Bounding H² instead of H: four Pauli strings on four qubits

Each site has a spin ½ with Pauli matrices X, Y, Z, and a string is a product of these. Enclose the lowest eigenvalue E₀ of
  (a) H = 2Y₃ + 3Y₁Z₂ + 3X₁Z₃ − 2Y₂X₄
  (b) H = −2Y₃ + Y₁Z₂ + X₁Z₃ + 2Y₂X₄
  (c) H = 4Y₃ − 4Y₁Z₂ − 3X₁Z₃ − 3Y₂X₄

Bounds are rounded outwards (lower ones down, upper ones up). Percentages come from the rounded numbers as printed.

(a) A sum Σ aP of mutually anticommuting strings squares to Σ a², so it is at least −√(Σ a²). Splitting the terms into such groups,
  3Y₁Z₂ − 2Y₂X₄ ≥ −√(9 + 4) = −√13
  3X₁Z₃ + 2Y₃ ≥ −√(9 + 4) = −√13
and E₀ ≥ −2√13 ≥ −7.2112.

In H², only commuting pairs leave cross terms:
  2(2Y₃)(3Y₁Z₂) = 12Y₁Z₂Y₃
  2(2Y₃)(−2Y₂X₄) = −8Y₂Y₃X₄
  2(3X₁Z₃)(−2Y₂X₄) = −12X₁Y₂Z₃X₄
So H² = 26 + 12Y₁Z₂Y₃ − 8Y₂Y₃X₄ − 12X₁Y₂Z₃X₄.

Grouping again,
  12Y₁Z₂Y₃ − 12X₁Y₂Z₃X₄ − 8Y₂Y₃X₄ ≤ √(144 + 144 + 64) = 4√22
Thus H² ≤ 26 + 4√22 and E₀ ≥ −6.6905.

For an upper bound, take these blocks side by side (unnormalized, with Z = 1 on ↑):
  3|↑↑↑⟩ + (−1 − 2i)|↑↑↓⟩ + (1 − 2i)|↑↓↑⟩ − |↑↓↓⟩ + (−2 − 2i)|↓↑↑⟩ − 2|↓↑↓⟩ + 2i|↓↓↑⟩ on sites 1, 2 and 3, with ⟨Y₂⟩ = ⟨Y₃⟩ = ⟨X₁Z₃⟩ = ⟨Y₁Z₂⟩ = −2/3
  |↑⟩ − |↓⟩ on site 4, with ⟨X₄⟩ = −1
A term's mean is the product of its parts' means in the blocks. This gives ⟨H⟩ = 2·(−2/3) + 3·(−2/3) + 3·(−2/3) − 2·(−2/3)·(−1) = −20/3 ≤ −6.6666.

Hence −6.6905 ≤ E₀ ≤ −6.6666, a gap of 0.36% of the trial energy's depth below the spectrum's mean (at 0). Numerically (uncertified) E₀ ≈ −6.6904, so the upper bound has over 99% of the slack.

(b) Grouping the terms,
  Y₁Z₂ + 2Y₂X₄ ≥ −√(1 + 4) = −√5
  X₁Z₃ − 2Y₃ ≥ −√(1 + 4) = −√5
and E₀ ≥ −2√5 ≥ −4.4722.

The cross terms are
  2(−2Y₃)(Y₁Z₂) = −4Y₁Z₂Y₃
  2(−2Y₃)(2Y₂X₄) = −8Y₂Y₃X₄
  2(X₁Z₃)(2Y₂X₄) = 4X₁Y₂Z₃X₄
So H² = 10 − 4Y₁Z₂Y₃ − 8Y₂Y₃X₄ + 4X₁Y₂Z₃X₄.

Grouping again,
  −4Y₁Z₂Y₃ + 4X₁Y₂Z₃X₄ − 8Y₂Y₃X₄ ≤ √(16 + 16 + 64) = 4√6
Thus H² ≤ 10 + 4√6 and E₀ ≥ −4.4495.

For an upper bound, start from the uniform mixture with Y₃ = 1, Y₂X₄ = −1. With c = cos θ and s = sin θ, U = exp(iθG/2) has U†PU = cP + i·sPG if P anticommutes with G. Apply U in turn for
  G = X₁X₃, c₁ = 15/17, s₁ = 8/17
  G = Y₁X₂X₄, c₂ = 12/13, s₂ = −5/13
Only products of the fixed strings have nonzero means in the starting state, so ⟨Y₃⟩ = c₁ = 15/17, ⟨Y₁Z₂⟩ = s₂ = −5/13, ⟨X₁Z₃⟩ = −s₁c₂ = −96/221, ⟨Y₂X₄⟩ = −c₂ = −12/13. This gives ⟨H⟩ = −2·(15/17) − 5/13 − 96/221 + 2·(−12/13) = −979/221 ≤ −4.4298.

Hence −4.4495 ≤ E₀ ≤ −4.4298, a gap of 0.44% of the trial energy's depth below the spectrum's mean (at 0). Numerically E₀ ≈ −4.44949, so the upper bound has over 99% of the slack.

(c) Grouping the terms,
  −4Y₁Z₂ − 3Y₂X₄ ≥ −√(16 + 9) = −5
  −3X₁Z₃ + 4Y₃ ≥ −√(9 + 16) = −5
and E₀ ≥ −10.

The cross terms are
  2(4Y₃)(−4Y₁Z₂) = −32Y₁Z₂Y₃
  2(4Y₃)(−3Y₂X₄) = −24Y₂Y₃X₄
  2(−3X₁Z₃)(−3Y₂X₄) = 18X₁Y₂Z₃X₄
So H² = 50 − 32Y₁Z₂Y₃ − 24Y₂Y₃X₄ + 18X₁Y₂Z₃X₄.

Grouping again,
  −32Y₁Z₂Y₃ + 18X₁Y₂Z₃X₄ − 24Y₂Y₃X₄ ≤ √(1024 + 324 + 576) = 2√481
Thus H² ≤ 50 + 2√481 and E₀ ≥ −9.6884.

For an upper bound, take these blocks side by side:
  7|↑↑↑⟩ + (−2 − 6i)|↑↑↓⟩ + (1 − 4i)|↑↓↑⟩ + (−4 + i)|↑↓↓⟩ + (3 + 5i)|↓↑↑⟩ + 5|↓↑↓⟩ − 2i|↓↓↑⟩ + |↓↓↓⟩ on sites 1, 2 and 3, with ⟨Y₂⟩ = −120/187, ⟨Y₃⟩ = −160/187, ⟨X₁Z₃⟩ = 86/187, ⟨Y₁Z₂⟩ = 8/11
  |↑⟩ − |↓⟩ on site 4, with ⟨X₄⟩ = −1
This gives ⟨H⟩ = 4·(−160/187) − 4·(8/11) − 3·(86/187) − 3·(−120/187)·(−1) = −106/11 ≤ −9.6363.

Hence −9.6884 ≤ E₀ ≤ −9.6363, a gap of 0.54% of the trial energy's depth below the spectrum's mean (at 0). Numerically E₀ ≈ −9.6883, so the upper bound has over 99% of the slack.